A moment hierarchy for Cr₉V as a ring of 10

Sites 1…9 are Cr³⁺ (s = 3/2); site 10 is V⁴⁺ (s = 1/2). H = Σ J Sᵢ·Sⱼ over 10 bonds (model values, cm⁻¹):
J = 12 on 1–2, 2–3, 3–4, 4–5, 5–6, 6–7, 7–8, 8–9
J = 2 on 1–10, 9–10
It has 524,288 states and 2 site symmetries. Enclose its ground-state energy E₀.

Bounds are rounded outwards (lower ones down, upper ones up). Gaps and percentages come from the printed bounds.

Luttinger–Tisza. As a matrix, J + diag(μ) ⪰ 0 for μ = 12.9 on {1,9}, 24 on {2…8} and 8.9 on {10}. Then H + ½Σ μSᵢ² is a sum of squares, and E₀ ≥ −½Σ μ s(s+1) = −½(2×12.9×3.75 + 7×24×3.75 + 8.9×0.75) ≥ −366.72. With s² instead, unentangled states have ⟨H⟩ ≥ −219.14.

Or split H into solvable pieces and their symmetry images, and add up the minima. S(A) sums the spins on the sites A:
  12 S₂·S(1,3) ≥ −12×(3/2)×(3 + 1) = −72; likewise S₈·S(7,9)
  12 S₄·S(3,5) ≥ −12×(3/2)×(3 + 1) = −72; likewise S₆·S(5,7)
  2 S₁₀·S(1,9) ≥ −2×(1/2)×(3 + 1) = −4
So E₀ ≥ −2×72 − 2×72 − 4 = −292. Luttinger–Tisza's optimum would make 12 S₂·S(1,3) ≈ −90, below its minimum.

From above, couple spins of sizes a and b to c (a ⊗ b → c), step by step. In a coupled state Sᵢ acts as gᵢS(A) (projection theorem), with g = 1 at first. Joining A to B adds the energy K times the product S(A)·S(B), where K = Σ J gᵢgⱼ over the bonds between them:
  Align S(2,10) to 2: g = 1/4 for s = 1/2 and 3/4 for s = 3/2.
  Align S(7,9) to 3: g = 1/2.
  S(7,9) with S₈, 3 ⊗ 3/2 → 3/2: product (3.75 − 12 − 3.75)/2 = −6, K = 2×12×(1/2) = 12, energy −72; g scales by (12 − 6)/3.75 = 8/5 and −3/5.
  S₅ with S(7,8,9), 3/2 ⊗ 3/2 → 3: product (12 − 3.75 − 3.75)/2 = 2.25, K = 0, energy 0; g scales by 1/2 and 1/2.
  S(5,7,8,9) with S₆, 3 ⊗ 3/2 → 3/2: product (3.75 − 12 − 3.75)/2 = −6, K = 12×(1/2) + 12×(2/5) = 10.8, energy −64.8; g scales by (12 − 6)/3.75 = 8/5 and −3/5.
  S₃ with S(5…9), 3/2 ⊗ 3/2 → 3: product (12 − 3.75 − 3.75)/2 = 2.25, K = 0, energy 0; g scales by 1/2 and 1/2.
  S(3,5…9) with S₄, 3 ⊗ 3/2 → 3/2: product (3.75 − 12 − 3.75)/2 = −6, K = 12×(1/2) + 12×(2/5) = 10.8, energy −64.8; g scales by (12 − 6)/3.75 = 8/5 and −3/5.
  S₁ with S(3…9), 3/2 ⊗ 3/2 → 3: product (12 − 3.75 − 3.75)/2 = 2.25, K = 0, energy 0; g scales by 1/2 and 1/2.
  S(1,3…9) with S(2,10), 3 ⊗ 2 → 1: product (2 − 12 − 6)/2 = −8, K = 12×(1/2)×(3/4) + 2×(1/4)×(1/2) + 12×(2/5)×(3/4) + 2×(1/4)×(32/125) = 8.478, energy −67.824.
So E₀ ≤ −72 − 2×64.8 − 67.824 = −269.424, with S = 1.

Matrix-product states of spin 1 keeping 10, 30 and 97 multiplets (1 s) certify E₀ ≤ −280.16, −280.18 and −280.18. From below, minimize ⟨H⟩ over moments that obey ⟨O†O⟩ ≥ 0 for O in a growing span of operators, and two commutator conditions that any ground state meets. Quadratics are Sᵢ·Sⱼ, Sᵢ×Sⱼ and the symmetric traceless tensors SᵢᵃSⱼᵇ (also with i = j). Gaps are relative to the best trial energy, −280.18:
  the identity and the 10 spins, which is Luttinger–Tisza with the best μ (25 moments, <0.1 s): E₀ ≥ −366.71, gap 31%
  + quadratics on the 10 bonds (143 moments, <0.1 s): E₀ ≥ −285.80, gap 2.0%
  + quadratics on 20 pairs within distance 2 (321 moments, 0.3 s): E₀ ≥ −283.68, gap 1.2%
  + quadratics on all 45 pairs (535 moments, 1 s): E₀ ≥ −281.94, gap 0.63%
  + ⟨[H, Sᵢ·Sⱼ×Sₖ]⟩ = 0 (535 moments, 1 s): E₀ ≥ −281.70, gap 0.54%
  + ⟨[O†, [H, O]]⟩ ≥ 0 (535 moments, 3 s): E₀ ≥ −281.43, gap 0.45%
  + Sᵢ(Sⱼ·Sₖ) and Sᵢ·Sⱼ×Sₖ on connected sites (1045 moments, 5 s): E₀ ≥ −280.53, gap 0.12%
So −28.053 ≤ E₀/10 ≤ −28.018. Entanglement gains at least −219.14 + 280.18 = 61.04 cm⁻¹, and the enclosure's width, 0.35, is 0.57% of that.

The quadratics gain 84.77 in reaching −281.94. That bound falls to −286.19 (5% of the gain lost) without Sᵢ·Sⱼ, falls to −323.60 (49% of the gain lost) without Sᵢ×Sⱼ and falls to −282.03 (under 1% of the gain lost) without the tensors.

Uncertified mean ⟨Sᵢ·Sⱼ⟩ in the last relaxation (trial state in brackets), for 19 of the 45 pairs:
  distance 1: −3.13 (−3.13) on 2 pairs like 1–2, −0.88 (−0.87) on 2 pairs like 1–10, −2.72 (−2.72) on 2 pairs like 2–3, −2.87 (−2.87) on 2 pairs like 3–4, −2.82 (−2.81) on 2 pairs like 4–5
  distance 2: 2.07 (2.07) on 2 pairs like 1–3, 1.45 (1.45) on 1–9
  distance 3: −1.86 (−1.88) on 2 pairs like 1–4
  distance 4: 1.59 (1.61) on 2 pairs like 1–5
  distance 5: −1.46 (−1.48) on 2 pairs like 1–6
The pieces' gap of 4.2% arises as the trial state's unrounded correlations give 12 S₂·S(1,3) ≈ −70.2 against −72, 12 S₄·S(3,5) ≈ −68.1 against −72 and 2 S₁₀·S(1,9) ≈ −3.49 against −4.

With ⟨H⟩ at most the trial energy, quadratics and commutators certify that in any ground state ⟨Sᵢ·Sⱼ⟩, averaged over the 2 pairs like 1–10, is in [−0.93, −0.55], out of [−1.25, 0.75]. Likewise 1.3 ≤ S(S+1) ≤ 3.2, so the total spin is 1. As no loop is frustrated, Lieb–Mattis agrees.